Pairing of 6 active electrons in levels of a ring: quasi-spin bounds

Above one frozen level, the model keeps three levels (m=±1, m=±2, m=±3) at ε = 0, 3, 8 (in model units), with room for Ω = 2, 2, 2 time-reversed pairs. All 6 electrons are paired (seniority 0). With p_j pairs in level j, and S₊ = Σ S_j₊ creating a pair in any state,
H = 6 p₂ + 16 p₃ − G S₊S₋, G = 1.5.
Bound the lowest energy E in this sector.

Bounds are rounded outwards (lower ones down, upper ones up), and the terms that go into them to the safe side. Gaps come from the printed numbers, unless stated otherwise.

The levels are quasi-spins 1, 1, 1, with S_j₊S_j₋ = p_j(Ω_j − p_j + 1). The Fermi sea p = (2, 1, 0) gives E ≤ 6 − 1.5·(2·1 + 1·2) = 0. The total quasi-spin is ≤ 3, so its Casimir gives S₊S₋ ≤ 3·4 = 12 and E ≥ 6 − 1.5·12 = −12. The state φ that attains 12 fills each level to 1/2, and has energy (1/2)·44 − 18 ≤ 4.00.

Schur complement. The state φ draws 3 of 6 places without replacement, so its energy variance is (3·3/5)·[584/6 − (44/6)²] ≤ 78.4. Orthogonal to φ the quasi-spin is ≤ 2, so S₊S₋ ≤ 2·3 and H ≥ 6 − 1.5·6 = −3. The lower root of (4 − E)(−3 − E) = 78.4 gives E ≥ −9.03.

Cauchy–Schwarz. With weights w = 0.4, 0.41, 0.19 of sum 1, S₊S₋ ≤ Σ S_j₊S_j₋/w_j, so H ≥ Σ f_j(p_j) with convex f_j:
f₁ = −(1.5/0.4) p(3 − p), increments −7.50, 0
f₂ = 6 p − (1.5/0.41) p(3 − p), increments −1.32, 6.00
f₃ = 16 p − (1.5/0.19) p(3 − p), increments 0.21, 16.00
The 3 smallest increments end at 0 (next: 0.21) and give p = (2, 1, 0), so E ≥ −7.5 − 1.318 + 0 ≥ −8.82.

Two-level pieces. Write H as a sum of two pieces, each with one step of the spectrum and a share of G, so that E is at least the sum of their minima. With q pairs above level k, a piece is tridiagonal in q, for two quasi-spins that Perron–Frobenius makes maximal.
k | piece | quasi-spins | q | lowest ≥
1 | 6 q − 0.57 S₊S₋ | 1, 2 | 1 to 3 | 1.843
2 | 10 q − 0.93 S₊S₋ | 2, 1 | 0 to 2 | −6.756
Piece 1 has diagonal (2.58, 7.44, 14.58) and off-diagonal −0.57·(√12, √12). Shifted by −1.843, its pivots are 0.737, 0.307, 0.033 > 0.
Piece 2 has diagonal (−5.58, 2.56, 14.42) and off-diagonal −0.93·(√12, √12). Shifted by 6.756, its pivots are 1.18, 0.490, 0.016 > 0.
Summing both, E ≥ −4.92.

Barta. No off-diagonal element of H is positive, so E is at least the least local energy Hψ/ψ of any ψ > 0. With the amplitude Π x_j^p_j on each placement of the 3 pairs, Hψ/ψ = Σ 2ε_j p_j − G[3 + (Σ p_j/x_j)(Σ (Ω_j − p_j) x_j)]. For x = 1, 0.5, 0.25, the five lowest of the 7 fillings p and the highest are
(2, 1, 0): 6 − 1.5·(3 + 4·1) ≥ −4.50
(0, 1, 2): 38 − 1.5·(3 + 10·2.5) ≥ −4.00
(1, 2, 0): 12 − 1.5·(3 + 5·1.5) ≥ −3.75
(0, 2, 1): 28 − 1.5·(3 + 8·2.25) ≥ −3.50
(1, 1, 1): 22 − 1.5·(3 + 7·1.75) ≥ −0.88
(1, 0, 2): 32 − 1.5·(3 + 9·2) ≥ 0.50
So E ≥ −4.50.

The projected BCS state (S₁₊ + 0.5 S₂₊ + 0.18 S₃₊)³|0⟩/3! has a squared norm of about 0.761, the t³ coefficient of (1 + t)² (1 + 0.25 t)² (1 + 0.0324 t)². It has ⟨p⟩ ≈ 1.74, 1.08, 0.182 and, from unrounded values, Σ 2ε_j⟨p_j⟩ ≤ 9.4092 and ⟨S₊S₋⟩ ≥ 8.5585, so E ≤ 9.4092 − 1.5·8.5585 ≤ −3.428. Barta's least and greatest local energies Hψ/ψ for a converged ψ > 0 (7 components, 10 ms) give −3.462 ≤ E ≤ −3.461, with ⟨p⟩ ≈ 1.74, 1.08, 0.179. That upper bound is a gain of 3.461 on the sea, of which this projected state misses 0.95%.

The column G = 1.5 gives the gap from each lower bound above to −3.461, as a share of that gain. The other two use their own gains, and retuned, unrounded bounds.
method | G = 0.375 | G = 1.5 | G = 6 | time
Casimir | 1402% | 247% | 41% | <1 ms
Schur | 2446% | 161% | 3.5% | <1 ms
Cauchy–Schwarz | 755% | 155% | 99% | 30 ms
two-level pieces | 331% | 42% | 1.9% | 7 ms
Barta | 123% | 30% | 2.1% | 10 ms